How much frustration a ferromagnet on a modulated body-centred cubic lattice survives, J = (−1, −0.25, −1, J₄)

Spins 1/2 sit on an infinite body-centred cubic lattice with a periodic pattern of couplings. Its 3D cell has two sites (A1, A2), and A2(1,1,0) is A2 shifted by (1,1,0) cells. Each cell's eight bonds form four classes of equivalent bonds:
class 1, J₁ = −1: A1–A2, A1–A2(1,1,0) (making chains)
class 2, J₂ = −0.25: A1–A1(1,0,0), A2–A2(0,1,0) (making chains)
class 3, J₃ = −1: A1–A2(0,0,1), A1–A2(1,1,1) (making chains)
class 4, J₄ > 0: A1–A1(0,1,0), A2–A2(1,0,0) (making chains)
At these couplings classes 1 and 3 are also equivalent to each other, but only symmetries that keep each class are used.
H = Σ J Sᵢ·Sⱼ counts each bond once, with ħ = 1. Bound J₄*, the largest J₄ at which the fully polarized state is a ground state.

Bounds are rounded outwards (lower ones down, upper ones up), and a tiny safety margin can shift even round values. Gaps and percentages come from the printed bounds.

Let p₁, p₂, p₃, p₄ average the singlet projector Π = 1/4 − S·S by class. A cell's energy exceeds the polarized state's by 2p₁ + 0.5 p₂ + 2p₃ − 2J₄p₄. Three spins obey aΠ₁₂ + bΠ₂₃ ≥ Π₁₃/(1/a + 1/b) for a, b > 0, like conductances in series. The path A1–A2(1,1,1)–A2(1,2,1)–A1(0,1,0) spans a class-4 bond. Sharing each ferromagnetic coupling among that path's symmetry copies gives 1/4 to its one class-2 bond and 1/2 to each of its two class-3 bonds. So J₄* ≥ 1/(4 + 2 × 2) = 1/8.

To test magnons of long wavelength, tilt the spins by small angles proportional to u = 0, 0 on A1, A2, growing by 1, −1 and 0 per cell along the axes. A bond's Π is then proportional to (Δu)², and by class Σ(Δu)² is 0, 2 × 1² = 2, 0 and 2 × 1² = 2. So J₄* ≤ (0.25 × 2)/2 = 1/4 = 0.25.

Each of these optimized states lies below the polarized one for J₄ over its entry, by interval arithmetic.
state | J₄* ≤
four unentangled spins, repeated by (1,1,0) (1,−1,0) (0,0,1), with p₄ = 0.50 | 0.251
one 16-site cluster, repeated by (2,2,0) (1,−1,1) (1,−1,−1), with p₄ = 0.51 | 0.245
one 16-site and one 8-site cluster joined by four 4-site, two 3-site and one 2-site gate, repeated by (2,2,−1) (2,0,1) (0,2,1), with p₄ = 0.52 | 0.244
A search for compact bound states of two, three or four magnons found none that beats one magnon.

Spread the coefficients of 2p₁ + 0.5 p₂ + 2p₃ − 2J₄p₄ over a cluster to make an operator W, perhaps with added terms whose weights cancel over equivalent places. If W ≥ 0, then summing its symmetry copies shows that no state lies below the polarized one, so J₄* ≥ J₄. Here are six of 49 clusters tried with tuned weights, each the best trade-off of bound and simplicity in its size range, except IV, picked as a weaker contrast:
I, a square with three of its 20 neighbours: A1, A2, A2(1,0,0), A2(1,1,0), A1(0,−1,0), A1(0,0,−1), A1(−1,−1,0)
II, a square with five of its 20 neighbours: A1, A2, A2(1,0,0), A2(1,1,0), A1(0,−1,0), A1(0,0,−1), A1(0,−1,−1), A2(0,−1,0), A2(0,1,0)
III, a square with seven of its 20 neighbours: A1, A2, A2(1,0,0), A2(1,1,0), A1(0,−1,0), A1(0,0,−1), A1(0,−1,−1), A2(0,−1,0), A1(1,0,0), A2(0,1,0), A2(2,1,0)
IV, a square with eight of its 20 neighbours: A1, A2, A2(0,1,0), A1(−1,0,0), A1(0,1,0), A2(−1,0,0), A1(−1,−1,0), A2(1,1,0), A1(0,0,−1), A2(0,0,1), A1(−1,0,−1), A2(0,1,1)
V, a square with nine of its 22 neighbours: A1, A2, A2(1,0,0), A1(1,0,0), A1(0,−1,0), A2(1,1,0), A1(−1,−1,0), A1(0,0,−1), A2(2,1,0), A1(1,0,−1), A2(0,−1,0), A1(0,−1,−1), A2(0,1,0)
VI, a square with ten of its 22 neighbours: A1, A2, A2(1,0,0), A1(1,0,0), A1(0,−1,0), A2(1,1,0), A1(−1,−1,0), A1(0,0,−1), A2(2,1,0), A1(1,0,−1), A2(0,−1,0), A1(0,−1,−1), A2(0,1,0), A1(−1,0,0)
The table has the best J₄ at which a search by Newton's method certified each, to 0.001, with the number of free weights in brackets.
cluster | sites | equal weights | tuned weights | added pair terms | added four-site terms | gap relative to 0.244 | seconds
I | 7 | 0.177 | 0.194 (6) | 0.194 (9) | 0.195 (28) | 20% | 0.3
II | 9 | 0.185 | 0.207 (11) | 0.212 (20) | not run | 13% | 1
III | 11 | 0.199 | 0.214 (15) | 0.220 (32) | not run | 9.8% | 16
IV | 12 | 0.193 | 0.208 (3) | 0.212 (4) | not run | 13% | 2
V | 13 | 0.164 | 0.218 (20) | 0.224 (53) | not run | 8.2% | 65
VI | 14 | 0.171 | 0.220 (23) | 0.225 (63) | not run | 7.8% | 80

At J₄ = 0.2, number the sites of II from 1 to 9 and share out these weights evenly:
Π, class 1, total 2: 0.49 over 1–2; 0.7 over 1–4; 0.13 over 3–5; 0.68 over 5–8
Π, class 2, total 0.5: 0.25 over 2–8; 0.12 over 2–9; 0.13 over 3–4
Π, class 3, total 2: 0.49 over 2–6; 0.13 over 3–7; 0.7 over 4–6; 0.68 over 7–8
Π, class 4, total −0.4: −0.1 over 1–5; −0.11 over 2–3; −0.09 over 4–9; −0.1 over 6–7
Interval Cholesky factorization proves W ≥ 0.0018 outside the polarized multiplet, where it vanishes, so J₄* ≥ 0.2. The table's 0.207 comes from a separate certificate at that J₄, with the weights tuned to seven decimals.

The best lower bound is the table's entry for VI with added pair terms, whose certificate isn't printed. So 0.225 ≤ J₄* ≤ 0.244. Cluster VI closes 84% of the distance from 0.125 to 0.244.